14 spins with all-to-all anisotropic exchange: bounds from sums of squares

14 spins ½ in a fully symmetric state have antiferromagnetic couplings along x and antiferromagnetic ones along y, in a field (0, 0, 30). On the 15 states of S = 7, with [S_x, S_y] = iS_z,
H = 2 S_x² + S_y² − 30 S_z.
Bound the lowest eigenvalue E.

Bounds are rounded outwards (lower ones down, upper ones up). Gaps and percentages come from the printed numbers, unless stated otherwise.

A coherent state along the unit vector n has ⟨S_x²⟩ = 45.5 n_x² + 3.5, so ⟨H⟩ = 91 n_x² + 45.5 n_y² − 210 n_z + 10.5. At n = (0, 0, 1), E ≤ −199.500. At the unrounded minimum the curvatures of ⟨H⟩/S are 43.00 and 56.00, so harmonic fluctuations would lower its −199.5000 by (√56.00 − √43.00)²/4, to −199.7143 (uncertified). With m the projection on the unrounded best n, the states m = 6 and 5 lie 49.5 and 96.0 above m = 7, and |⟨7|H|5⟩| ≈ 4.77. Mixing m ≥ 5 gives E ≤ −199.7363 and m ≥ 3 gives E ≤ −199.7377.

Berezin–Lieb. H is an integral over coherent-state projectors, which resolve the identity, of a function found by S_x → 8 n_x and S_x² → 8·8.5 n_x² − 4. So E is at least that function's minimum on the sphere. The function is 136 n_x² + 68 n_y² − 240 n_z − 12. Adding 119.68 (n² − 1) and completing squares, E ≥ −12 − 119.68 − 120²/119.68 ≥ −252.001.

Real squares. Adding 2 times the Casimir S_x² + S_y² + S_z² = 56 gives H + 112 = 4 S_x² + 3 S_y² + 2 S_z² − 30 S_z. Completing each square, E ≥ −112 − 15²/2 ≥ −224.500. Equality would need the sharp values S_x = 0, S_y = 0 and S_z = 7.5, against ΔS_x ΔS_y ≥ |⟨S_z⟩|/2 = 3.75.

Complex squares are positive too, and bring in the commutators:
A = 3.903 S_x + 3.366 iS_y, A†A = 15.233409 S_x² + 11.329956 S_y² − 13.137498 S_z,
B = 1.903 S_z − 13.317, B†B = 3.621409 S_z² − 50.684502 S_z + 177.342489.
With 1.903 times the Casimir,
H + 106.568 = 3.903 S_x² + 2.903 S_y² + 1.903 S_z² − 30 S_z = A†A/3.903 + B†B/1.903 + r S_y² − 13.317²/1.903,
where r = 2.903 − 3.366²/3.903 ≈ 0.00012 > 0. So E ≥ −106.568 − 13.317²/1.903 ≥ −199.760.

Diagonalization gives E ≤ −199.737755, which is about 0.238 below the best coherent state's −199.5000. Gaps are shares of that 0.238. The ground state's unrounded moments give ⟨A†A/3.903⟩ ≈ 0.0017, ⟨B†B/1.903⟩ ≈ 0.019 and ⟨r S_y²⟩ ≈ 0.00047. The harmonic estimate is too high by 9.9%. The best sums of squares of polynomials of degree d in the spin give these bounds, beside the (uncertified) moments of their dual solutions. Each row has its own certificate, which isn't printed, so d = 1 can beat the rounded squares above.
d | operators | E ≥ | gap | ⟨S_x²⟩ | ⟨S_y²⟩ | ⟨S_z²⟩ | ⟨S_z⟩ | time
1 | 4 | −199.758521 | 8.7% | 3.02 | 4.06 | 48.93 | 6.99 | 20 ms
2 | 9 | −199.737756 | 0.00042% | 3.05 | 4.01 | 48.94 | 7.00 | 40 ms
exact | – | −199.737756 | – | 3.05 | 4.01 | 48.94 | 7.00 | –

For other spins, with the linear terms multiplied by S/7, the energy, that scale and each method's gap are below. The row S = 7 uses the figures above, and the others unrounded ones.
S | E ≤ | scale | Berezin–Lieb | real squares | d = 1 | d = 2
7/2 | −47.366 | 0.117 | 23004% | 10408% | 18% | ≤0.01%
7 | −199.737 | 0.238 | 21959% | 10404% | 8.7% | 0.00042%
14 | −819.479 | 0.479 | 21499% | 10435% | 4.3% | ≤0.01%
28 | −3318.961 | 0.962 | 21264% | 10450% | 2.1% | ≤0.01%